Bazley against Temple for masses 1/2, 1 and 10 and charges −2, −1 and 20

In the 3D continuum (ħ = 1), three particles with masses 1/2, 1 and 10 and charges −2, −1 and 20 have
H = p₁² + p₂²/2 + p₃²/20 + 2/r₁₂ − 40/r₁₃ − 20/r₂₃.
E is the bottom of the spectrum at zero total momentum.

Final and intermediate bounds are rounded outwards (lower ones down, upper ones up), with the masses around a fixed centre rounded up. Gaps come from the printed bounds.

1. Bazley's projection. Dropping p₃²/20 leaves the masses 1/2 and 1 around a fixed centre. Without 2/r₁₂ the ground state is exp(−20r₁₃ − 20r₂₃), at −400 − 200 = −600, and the next level is 150 higher. That alone gives E ≥ −600. The bare ground state has ⟨r₁₂⟩ = 35/(16·20) = 7/64, so by Cauchy–Schwarz 2/r₁₂ is at least 2/(7/64) times its projector. That lifts this one state and leaves the next level where it is.
E ≥ −600 + min(2/(7/64), 150) = −4072/7 ≥ −581.72. It also shows that H's second level is at least −450.

2. Unscreened exponents. For ψ = exp(−19r₁₃ − 18.2r₂₃),
Hψ/ψ = −561.232 − 0.1/r₁₃ + 0.02/r₂₃ + 2/r₁₂ − 34.58·cos θ, with θ the angle at 3.
1/r₁₃ has mean and standard deviation 19, and 1/r₂₃ has 18.2; cos θ has mean 0 and variance 1/3. These are independent. Particle 2's cloud has the potential 1/r − (18.2 + 1/r)e^(−36.4r), and ⟨1/r₁₂²⟩ = ∫k dk/((1 + k²/1444)(1 + k²/1324.96))².
⟨1/r₁₂⟩ = 19·18.2·(19² + 3·19·18.2 + 18.2²)/37.2³ ≈ 11.61855
⟨1/r₁₂²⟩ = 2·345.8²·692.24/29.76² − 8·345.8⁴·ln(19/18.2)/29.76³ ≈ 230.4054, so Var(1/r₁₂) ≈ 95.415
⟨1/(r₁₂r₁₃)⟩ = 19²·18.2·55.4/37.2² ≈ 263.0283, so their covariance is about 42.276
⟨1/(r₁₂r₂₃)⟩ = 18.2²·19·56.2/37.2² ≈ 255.5917, so their covariance is about 44.134
⟨cos θ/r₁₂⟩ = 345.8²/37.2³ ≈ 2.3228
H's mean is −561.232 − 0.1·19 + 0.02·18.2 + 2·11.61855, between −539.54 and −539.53, so E ≤ −539.53. Its variance, about (0.1·19)² + (0.02·18.2)² + 34.58²/3 + 4·95.415 − 0.4·42.276 + 0.08·44.134 − 138.32·2.3228, is at most 449.4.
Temple's inequality, mean − variance/(second level − mean), gives E ≥ −539.54 − 449.4/(539.53 − 450) ≥ −544.56.

3. Screened exponents. For ψ = exp(−18.8r₁₃ − 17.6r₂₃),
Hψ/ψ = −541.48 − 0.52/r₁₃ − 0.64/r₂₃ + 2/r₁₂ − 33.088·cos θ.
1/r₁₃ has mean and standard deviation 18.8, and 1/r₂₃ has 17.6.
⟨1/r₁₂⟩ = 18.8·17.6·(18.8² + 3·18.8·17.6 + 17.6²)/36.4³ ≈ 11.36017
⟨1/r₁₂²⟩ = 2·330.88²·663.2/43.68² − 8·330.88⁴·ln(18.8/17.6)/43.68³ ≈ 220.2990, so Var(1/r₁₂) ≈ 91.246
⟨1/(r₁₂r₁₃)⟩ = 18.8²·17.6·54/36.4² ≈ 253.5242, so their covariance is about 39.953
⟨1/(r₁₂r₂₃)⟩ = 17.6²·18.8·55.2/36.4² ≈ 242.6160, so their covariance is about 42.677
⟨cos θ/r₁₂⟩ = 330.88²/36.4³ ≈ 2.2701
H's mean is −541.48 − 0.52·18.8 − 0.64·17.6 + 2·11.36017, between −539.80 and −539.79, so E ≤ −539.79. Its variance, about (0.52·18.8)² + (0.64·17.6)² + 33.088²/3 + 4·91.246 − 2.08·39.953 − 2.56·42.677 − 132.352·2.2701, is at most 459.6.
Temple's inequality gives E ≥ −539.80 − 459.6/(539.79 − 450) ≥ −544.92.

4. Retuned exponents, aimed at Temple's bound. For ψ = exp(−18.9r₁₃ − 18r₂₃),
Hψ/ψ = −553.2705 − 0.31/r₁₃ − 0.2/r₂₃ + 2/r₁₂ − 34.02·cos θ.
1/r₁₃ has mean and standard deviation 18.9, and 1/r₂₃ has 18.
⟨1/r₁₂⟩ = 18.9·18·(18.9² + 3·18.9·18 + 18²)/36.9³ ≈ 11.52302
⟨1/r₁₂²⟩ = 2·340.2²·681.21/33.21² − 8·340.2⁴·ln(18.9/18)/33.21³ ≈ 226.6381, so Var(1/r₁₂) ≈ 93.858
⟨1/(r₁₂r₁₃)⟩ = 18.9²·18·54.9/36.9² ≈ 259.2482, so their covariance is about 41.463
⟨1/(r₁₂r₂₃)⟩ = 18²·18.9·55.8/36.9² ≈ 250.9506, so their covariance is about 43.536
⟨cos θ/r₁₂⟩ = 340.2²/36.9³ ≈ 2.3035
H's mean is −553.2705 − 0.31·18.9 − 0.2·18 + 2·11.52302, between −539.69 and −539.68, so E ≤ −539.68. Its variance, about (0.31·18.9)² + (0.2·18)² + 34.02²/3 + 4·93.858 − 1.24·41.463 − 0.8·43.536 − 136.08·2.3035, is at most 408.9.
Temple's inequality gives E ≥ −539.69 − 408.9/(539.68 − 450) ≥ −544.25.

Result: −544.25 ≤ E ≤ −539.79. Relative to the trial state's total binding, 539.79, the gaps are 11.2% (no repulsion), 7.8% (Bazley), 0.88% (Temple, unscreened exponents), 0.95% (Temple, screened exponents) and 0.83% (Temple, retuned exponents). A large basis gives −540.07 (uncertified), 4.18 above the lower bound and 0.28 below the upper. By Eckart's inequality, the ground state's weight in exp(−18.8r₁₃ − 17.6r₂₃) is at least (539.79 − 450)/(544.25 − 450) ≥ 0.952.

Second case. Three particles with masses 1/2, 1 and 10 and charges −3/2, −1 and 20 have
H = p₁² + p₂²/2 + p₃²/20 + 3/(2r₁₂) − 30/r₁₃ − 20/r₂₃.

1. Bazley's projection. Since p₃² = (p₁ + p₂)² = −p₁²/3 + p₂²/4 + (3/4)((4/3)p₁ + p₂)², the kinetic energy is at least that of masses 0.509 and 0.976 around a fixed centre. Without 3/(2r₁₂) the ground state is exp(−15.27r₁₃ − 19.52r₂₃), at −229.05 − 195.2 = −1697/4, and the next level is 146.4 higher. That alone gives E ≥ −424.25. The bare ground state has ⟨r₁₂⟩ = 3/30.54 + 3/39.04 − (3·15.27² + 7·15.27·19.52 + 3·19.52²)/(2·34.79³) ≤ 0.1285, so by Cauchy–Schwarz 3/(2r₁₂) is at least (3/2)/0.1285 times its projector.
E ≥ −1697/4 + min((3/2)/0.1285, 146.4) ≥ −412.58. It also shows that H's second level is at least −277.85.

2. Unscreened exponents. For ψ = exp(−14.3r₁₃ − 18.2r₂₃),
Hψ/ψ = −396.8965 + 0.03/r₁₃ + 0.02/r₂₃ + 3/(2r₁₂) − 26.026·cos θ, with θ the angle at 3.
1/r₁₃ has mean and standard deviation 14.3, and 1/r₂₃ has 18.2; cos θ has mean 0 and variance 1/3. These are independent. Particle 2's cloud has the potential 1/r − (18.2 + 1/r)e^(−36.4r), and ⟨1/r₁₂²⟩ = ∫k dk/((1 + k²/817.96)(1 + k²/1324.96))².
⟨1/r₁₂⟩ = 14.3·18.2·(14.3² + 3·14.3·18.2 + 18.2²)/32.5³ ≈ 9.981171
⟨1/r₁₂²⟩ = 2·260.26²·535.73/126.75² − 8·260.26⁴·ln(18.2/14.3)/126.75³ ≈ 170.5146, so Var(1/r₁₂) ≈ 70.891
⟨1/(r₁₂r₁₃)⟩ = 14.3²·18.2·50.7/32.5² ≈ 178.6425, so their covariance is about 35.912
⟨1/(r₁₂r₂₃)⟩ = 18.2²·14.3·46.8/32.5² ≈ 209.8737, so their covariance is about 28.216
⟨cos θ/r₁₂⟩ = 260.26²/32.5³ ≈ 1.9732
H's mean is −396.8965 + 0.03·14.3 + 0.02·18.2 + (3/2)·9.981171, between −381.14 and −381.13, so E ≤ −381.13. Its variance, about (0.03·14.3)² + (0.02·18.2)² + 26.026²/3 + (9/4)·70.891 + 0.09·35.912 + 0.06·28.216 − 78.078·1.9732, is at most 236.5.
Temple's inequality, mean − variance/(second level − mean), gives E ≥ −381.14 − 236.5/(381.13 − 277.85) ≥ −383.43.

3. Screened exponents. For ψ = exp(−14r₁₃ − 18r₂₃),
Hψ/ψ = −384 − 0.6/r₁₃ − 0.2/r₂₃ + 3/(2r₁₂) − 25.2·cos θ.
1/r₁₃ has mean and standard deviation 14, and 1/r₂₃ has 18.
⟨1/r₁₂⟩ = 14·18·(14² + 3·14·18 + 18²)/32³ ≈ 9.81299
⟨1/r₁₂²⟩ = 2·252²·520/128² − 8·252⁴·ln(18/14)/128³ ≈ 164.857, so Var(1/r₁₂) ≈ 68.562
⟨1/(r₁₂r₁₃)⟩ = 14²·18·50/32² ≈ 172.266, so their covariance is about 34.884
⟨1/(r₁₂r₂₃)⟩ = 18²·14·46/32² ≈ 203.766, so their covariance is about 27.132
⟨cos θ/r₁₂⟩ = 252²/32³ ≈ 1.9380
H's mean is −384 − 0.6·14 − 0.2·18 + (3/2)·9.81299, between −381.29 and −381.28, so E ≤ −381.28. Its variance, about (0.6·14)² + (0.2·18)² + 25.2²/3 + (9/4)·68.562 − 1.8·34.884 − 0.6·27.132 − 75.6·1.9380, is at most 223.9.
Temple's inequality gives E ≥ −381.29 − 223.9/(381.28 − 277.85) ≥ −383.46.

4. Retuned exponents, aimed at Temple's bound. For ψ = exp(−14.2r₁₃ − 18r₂₃),
Hψ/ψ = −389.922 − 0.18/r₁₃ − 0.2/r₂₃ + 3/(2r₁₂) − 25.56·cos θ.
1/r₁₃ has mean and standard deviation 14.2, and 1/r₂₃ has 18.
⟨1/r₁₂⟩ = 14.2·18·(14.2² + 3·14.2·18 + 18²)/32.2³ ≈ 9.894723
⟨1/r₁₂²⟩ = 2·255.6²·525.64/122.36² − 8·255.6⁴·ln(18/14.2)/122.36³ ≈ 167.5579, so Var(1/r₁₂) ≈ 69.652
⟨1/(r₁₂r₁₃)⟩ = 14.2²·18·50.2/32.2² ≈ 175.7281, so their covariance is about 35.223
⟨1/(r₁₂r₂₃)⟩ = 18²·14.2·46.4/32.2² ≈ 205.8921, so their covariance is about 27.787
⟨cos θ/r₁₂⟩ = 255.6²/32.2³ ≈ 1.9568
H's mean is −389.922 − 0.18·14.2 − 0.2·18 + (3/2)·9.894723, between −381.24 and −381.23, so E ≤ −381.23. Its variance, about (0.18·14.2)² + (0.2·18)² + 25.56²/3 + (9/4)·69.652 − 0.54·35.223 − 0.6·27.787 − 76.68·1.9568, is at most 208.3.
Temple's inequality gives E ≥ −381.24 − 208.3/(381.23 − 277.85) ≥ −383.26.

Result: −383.26 ≤ E ≤ −381.28. Relative to the trial state's total binding, 381.28, the gaps are 11.3% (no repulsion), 8.2% (Bazley), 0.56% (Temple, unscreened exponents), 0.57% (Temple, screened exponents) and 0.52% (Temple, retuned exponents). A large basis gives −381.51 (uncertified). By Eckart's inequality, the ground state's weight in exp(−14r₁₃ − 18r₂₃) is at least (381.28 − 277.85)/(383.26 − 277.85) ≥ 0.981.